Temple and Lehmann bounds for a spiked oscillator in the s wave

In the continuum in three dimensions, H = −∇² + V(r) (ħ = 1, mass ½), with V(r) = r² + 100/√r. Bound the lowest level E with ℓ = 0, using N-term polynomials in r times r e^(−0.4r) or in r² times r e^(−0.05r²) as reduced radial functions. Errors are relative to the kinetic energy.

Bounds are rounded outwards (lower ones down, upper ones up), and Temple's parameter ρ is rounded down. Errors and the gap come from the printed numbers.

Temple's bound, E ≥ ⟨H⟩ − σ²/(ρ − ⟨H⟩) with σ² = ⟨H²⟩ − ⟨H⟩², follows from (H − E)(H − ρ) ≥ 0. It needs a ρ above ⟨H⟩ and no higher than the rest of this sector's spectrum. A validated node count allows ρ = 70.44. For reference, node counting gives 67.2566 < E < 67.2567, with a kinetic energy near 0.803. The tables give the N-term Ritz upper bound, that state's variance and Temple bound, and Lehmann's lower bound. Brackets give errors from the middle of the node count's interval.

For u = r e^(−0.4r), Hu/u = 0.8/r + 100/√r − 0.16 + r². ⟨1/r⟩ = 2/5 = 0.4, ⟨1/√r⟩ = 3√5 √π/20 ≈ 0.594499 and ⟨r²⟩ = 75/4 = 18.75, so ⟨H⟩ ≈ 78.3599. The square is 0.64/r² + 160/r^(3/2) + 9999.744/r − 32/√r + 0.0256 + 1.6r + 200r^(3/2) − 0.32r² + r⁴, so ⟨H²⟩ ≈ 0.2 + 50.7 + 3999.9 − 19.0 + 0.03 + 6.0 + 1625.6 − 6.0 + 878.9 ≈ 6536.3 and σ² ≈ 396.0. As ⟨H⟩ isn't below ρ, there is no lower bound yet.
With u normalized and ru added, the matrices of 1, H and H² are S ≈ [[1, 3.75], [3.75, 18.75]], H ≈ [[78.3599, 303.168], [303.168, 1692.7]] and G ≈ [[6536.32, 26854], [26854, 177384]]. From the unrounded entries, Ritz's equation is λ² − 189.479λ + 8688.76 ≈ 0.
N | Ritz | its σ² | its Temple bound | Lehmann
1 | 78.4 (1390%) | 396 | none | none
2 | 77.9 (1330%) | 338 | none | none
3 | 75.02 (967%) | 416 | none | none
4 | 71.53 (532%) | 287 | none | none
6 | 70.2563 (374%) | 95.12 | −448 (64200%) | −409 (59300%)
8 | 69.507 (280%) | 253 | −202 (33500%) | −25.7 (11600%)
At N = 8 (70 ms), the Ritz state's innermost 1% of probability carries 3% of σ², and its outermost 1% carries 92%.

For u = r e^(−0.05r²), Hu/u = 100/√r + 0.3 + 0.99r². ⟨1/√r⟩ ≈ 0.575143 and ⟨r²⟩ = 15, so ⟨H⟩ ≈ 72.6643. The square is 10000/r + 60/√r + 0.09 + 198r^(3/2) + 0.594r² + 0.9801r⁴, so ⟨H²⟩ ≈ 3568.25 + 34.51 + 0.09 + 1423.48 + 8.91 + 367.54 ≈ 5402.8 and σ² ≈ 122.7. As ⟨H⟩ isn't below ρ, there is no lower bound yet.
Adding r²u gives S ≈ [[1, 15], [15, 375]], H ≈ [[72.6643, 1094.68], [1094.68, 29342.2]] and G ≈ [[5402.77, 81231.9], [81231.9, 2361290]]. From the unrounded entries, Ritz's equation is λ² − 158.339λ + 6225.37 ≈ 0.
N | Ritz | its σ² | its Temple bound | Lehmann
1 | 72.67 (674%) | 123 | none | none
2 | 72.66 (673%) | 125 | none | none
3 | 71.00 (466%) | 76.9 | none | none
4 | 69.212 (244%) | 44.2 | 33.2 (4240%) | 43.5 (2960%)
6 | 67.964 (88%) | 17.4 | 60.93 (788%) | 64.52 (341%)
8 | 67.884 (78%) | 13.04 | 62.78 (557%) | 65.13 (265%)
At N = 8 (60 ms), the Ritz state's innermost 1% of probability carries 66% of σ², and its outermost 1% carries 13%.

With ρ = 70.44, the tables give at best 65.13 ≤ E ≤ 67.884, a gap of 343%.